Handy–Bessis bounds for a linear rotor in the potential −25 cos θ, with M = 1

A linear rigid rotor at an angle θ to a field has H = J² + V, with V = −25 cos θ, in units of its rotational constant. Its angular momentum about the field is M = 1, and J is not truncated. Bound the lowest level of this sector, E₀.

Bounds, including derived ones, are rounded outwards (lower ones down, upper ones up). Widths and widening factors come from the printed numbers, and keep two significant digits.

Let z = cos θ, with a prime for d/dz. The lowest state has no node, so μₜ = ∫zᵗ Gψ dz, with G = (1 − z²)^(1/2), are the moments of a positive measure. For a test function Gh, (H − E)Gh = GR with
  R = (z² − 1)h″ + 4zh′ + (−25z + 2 − E)h.
At E = E₀, ∫GRψ dz = 0. Taking h = zᵗ gives
  −25μₜ₊₁ + [(t + 1)(t + 2) − E]μₜ − t(t − 1)μₜ₋₂ = 0
With μ₀ = 1, in terms of E alone,
  μ₁ = 0.08 − 0.04E
  μ₂ = (12 − 8E + E²)/625
  μ₃ = (−1106 − 108E + 20E² − E³)/15625
  μ₄ = (−29620 + 2696E + 508E² − 40E³ + E⁴)/390625
  μ₅ = (−978600 + 170500E + 5044E² − 1708E³ + 70E⁴ − E⁵)/9765625

Their Hankel matrix must be positive, also when weighted by 1 − z². For instance,
  μ₂ − μ₁² = (8 − 4E)/625 ≥ 0
  μ₂μ₄ − μ₃² = (−1578676 + 30416E − 12516E² + 260E³ + 224E⁴ − 8E⁵)/244140625 ≥ 0
Where that fails, some h has R > 0, which the integral above forbids at E₀. At E = −14,
  h = z³ + z² − 0.5z + 0.45
  h′ = 3z² + 2z − 0.5
  h″ = 6z + 2
  R = −25z⁴ + 9z³ + 38.5z² − 27.25z + 5.2
R is positive for −1 < z < 1, with minimum 0.38 at z ≈ 0.372. As h > 0 too, the local energy E + R/h exceeds E, and E₀ > −14 (Barta).
At E = −11.5,
  h = z⁵ + z⁴ + z³ + 1.6z² + 0.66z + 0.25
  h′ = 5z⁴ + 4z³ + 3z² + 3.2z + 0.66
  h″ = 20z³ + 12z² + 6z + 3.2
  R = −25z⁶ + 28.5z⁵ + 16.5z⁴ − 28.5z³ + 9.1z² − 0.7z + 0.175
R is positive for −1 < z < 1, with minimum 0.053 at z ≈ 0.558. Also h > 0, so E₀ > −11.5.
At E = −10,
  h = −z³ − 0.3z + 0.02
  h′ = −3z² − 0.3
  h″ = −6z
  R = 25z⁴ − 30z³ + 7.5z² + 0.7z + 0.24
R is positive for −1 < z < 1, with minimum 0.087 at z ≈ 0.654. Here h changes sign at z ≈ 0.0657. Kept only where h < 0, so that hR < 0, the test function is a trial state of energy below E, so E₀ < −10.
At E = −11.28,
  h = −z⁵ − 0.6z⁴ − 1.3z³ − 1.2z² − 0.74z − 0.16
  h′ = −5z⁴ − 2.4z³ − 3.9z² − 2.4z − 0.74
  h″ = −20z³ − 7.2z² − 7.8z − 2.4
  R = 25z⁶ − 38.28z⁵ + 7.732z⁴ + 9.336z³ − 2.236z² − 0.9872z + 0.2752
R is positive for −1 < z < 1, with minimum 0.011 at z ≈ 0.803. Here h changes sign at z ≈ −0.339, so E₀ < −11.28.
The table has the best bounds found as more moments are used, each with an exactly checked h. Diagonalization guides the search for E. The interval's width is relative to the first excitation energy in this sector, E₁ − E₀ ≈ 12.5.

moments up to | matrix size | E₀ | width | seconds
z² | 2 | [−21.2, 2.1] | 1.9 | 0.03
z⁴ | 3 | [−13.4, −10.3] | 0.25 | 0.03
z⁶ | 4 | [−11.46, −11.297] | 0.013 | 0.04
z⁸ | 5 | [−11.3457, −11.3426] | 2.5×10⁻⁴ | 0.04
z¹⁰ | 6 | [−11.343673, −11.343641] | 2.6×10⁻⁶ | 0.05
z¹² | 7 | [−11.3436527, −11.3436524] | 2.4×10⁻⁸ | 0.05

With moments up to z⁶: leaving out the matrix weighted by 1 − z² widens the interval to [−50.6, −11.297], by a factor of 240.

Let E* be the lowest level for M = 2. With test functions (1 − z²) h,
  R = (z² − 1)h″ + 6zh′ + (−25z + 6 − E)h
  −25μₜ₊₁ + [(t + 2)(t + 3) − E]μₜ − t(t − 1)μₜ₋₂ = 0
  μ₁ = 0.24 − 0.04E
  μ₂ = (72 − 18E + E²)/625
  μ₃ = (190 − 432E + 38E² − E³)/15625
At E = −3.7,
  h = z⁵ + 2z⁴ + 2z³ + 3z² + 1.9z + 0.64
  h′ = 5z⁴ + 8z³ + 6z² + 6z + 1.9
  h″ = 20z³ + 24z² + 12z + 6
  R = −25z⁶ + 9.7z⁵ + 41.4z⁴ − 27.6z³ − 0.4z² + 1.83z + 0.208
R is positive for −1 < z < 1, with minimum 0.035 at z ≈ −0.136. Also h > 0, so E* > −3.7.
At E = −3.5,
  h = −z⁵ − z⁴ − 2z³ − 2.2z² − 1.54z − 0.45
  h′ = −5z⁴ − 4z³ − 6z² − 4.4z − 1.54
  h″ = −20z³ − 12z² − 12z − 4.4
  R = 25z⁶ − 34.5z⁵ + 4.5z⁴ + 8z³ − 1.2z² − 0.62z + 0.125
R is positive for −1 < z < 1, with minimum 0.0099 at z ≈ 0.243. Here h changes sign at z ≈ −0.517, so E* < −3.5.
Moments up to z¹² put E* in [−3.5533473, −3.5533471], and E* − E₀ in [7.7903051, 7.7903056].